Casimir inequalities for a spin-½ Heisenberg branched chain with five sites and two pendant spins per cell

Each cell n ∈ ℤ has spins aₙ, bₙ, cₙ, dₙ and fₙ of length ½ (ħ = 1), and

H = Σₙ [4 (aₙ·bₙ + aₙ·cₙ + cₙ·aₙ₊₁ + cₙ·dₙ) + dₙ·fₙ].

Bound the ground-state energy per cell, e, in exact rationals by adding angular momenta.

Bounds and percentage ranges are rounded outwards (lower ends down, upper ends up). The gap and percentages come from the printed bounds.

Averaged over n, let x = ⟨aₙ·bₙ⟩, y = ⟨aₙ·cₙ + cₙ·aₙ₊₁⟩/2, z = ⟨cₙ·dₙ⟩ and u = ⟨dₙ·fₙ⟩, so that e = 4x + 8y + 4z + u. A block here is two groups of spins, with one coupling inside each and one between them. The pairs in a group of total length A add up to [A(A + 1) − Σs(s + 1)]/2, and groups of lengths A ≥ B have a scalar product in [−B(A + 1), AB]. A block's lowest level, averaged over its images under the lattice's symmetries, is a linear inequality on the means, and a linear program combines these.

Single bonds give x ≥ −3/4, y ≥ −3/4, z ≥ −3/4 and u ≥ −3/4, so e ≥ −3 − 6 − 3 − 3/4 = −51/4 = −12.75.

Blocks of three spins:
- a₁·(b₁ + c₁) ≥ −½×(1 + 1), so x + y ≥ −1 (the last optimum had −3/2).
- c₁·(a₁ + a₂) ≥ −½×(1 + 1), so y ≥ −1/2 (was −3/4).
- c₁·(a₁ + d₁) ≥ −½×(1 + 1), so y + z ≥ −1 (was −3/2).
- d₁·(c₁ + f₁) ≥ −½×(1 + 1), so z + u ≥ −1 (was −3/2).
Then e = 4(x + y) + y + 3(y + z) + (z + u) ≥ −4 − 1/2 − 3 − 1 = −17/2 = −8.5. An optimal point is x = −1/2, y = −1/2, z = −1/2, u = −1/2.

Blocks of four spins:
- a₂·(c₁ + b₂ + c₂) ≥ −½×(3/2 + 1), so x + 2y ≥ −5/4 (was −3/2).
Then e = 3(x + y) + (x + 2y) + 3(y + z) + (z + u) ≥ −3 − 5/4 − 3 − 1 = −33/4 = −8.25. An optimal point is x = −3/4, y = −1/4, z = −3/4, u = −1/4. Such blocks of five or six gain nothing in x, y, z and u alone.

All two-group blocks of up to six among seven consecutive spins (ordered a₁, b₁, c₁, d₁, f₁, a₂, …), with 21 unknowns, stay at −33/4.

From above, take products of blocks in which two groups at full length are coupled to their least total spin. The projection theorem gives the moments, and a bond between blocks has their product. Periods of 1 and 2 cells were searched.
- Single spins, repeated every cell: point a₁, d₁ up and b₁, c₁, f₁ down. Then x = −1/4, y = −1/4, z = −1/4 and u = −1/4, so e ≤ −17/4 = −4.25.
- Pairs, repeated every cell: couple a₁ with b₁ to a singlet, so that ⟨a₁·b₁⟩ = −3/4; likewise c₁ with d₁; point f₁ up. Then x = −3/4, y = 0, z = −3/4 and u = 0, so e ≤ −6.
- Up to five spins: nothing lower was found.

Numerically, locally translation-invariant density matrices on 11 spins certify e ≥ −7.007 (0.7 s for the best cluster tried), and a matrix-product state of bond dimension 32 certifies e ≤ −6.977 (0.9 s). The gap between the rational bounds −33/4 and −6 is 2.25, about 32% of |e| ≈ 6.977. By the numerical bounds, the rational lower bound's own error is 55 to 57% of that gap.

The matrix-product state has x = −0.618, y = −0.237, z = −0.598 and u = −0.217 (uncertified). Its excess over −33/4 is the sum of each inequality's slack times its multiplier:

inequality | slack | multiplier | product
x + y ≥ −1 | 0.145 | 3 | 0.435
x + 2y ≥ −5/4 | 0.158 | 1 | 0.158
y + z ≥ −1 | 0.165 | 3 | 0.495
z + u ≥ −1 | 0.185 | 1 | 0.185

These products, from the rounded means, add up to 1.273.

With coupling J on the u bonds, e = 4x + 8y + 4z + Ju. The inequalities above give:

J | optimal x, y, z, u | e ≥
0 to 4 | −3/4, −1/4, −3/4, −1/4 | −8 − (1/4)J
4 to 16 | −1/4, −1/2, −1/4, −3/4 | −6 − (3/4)J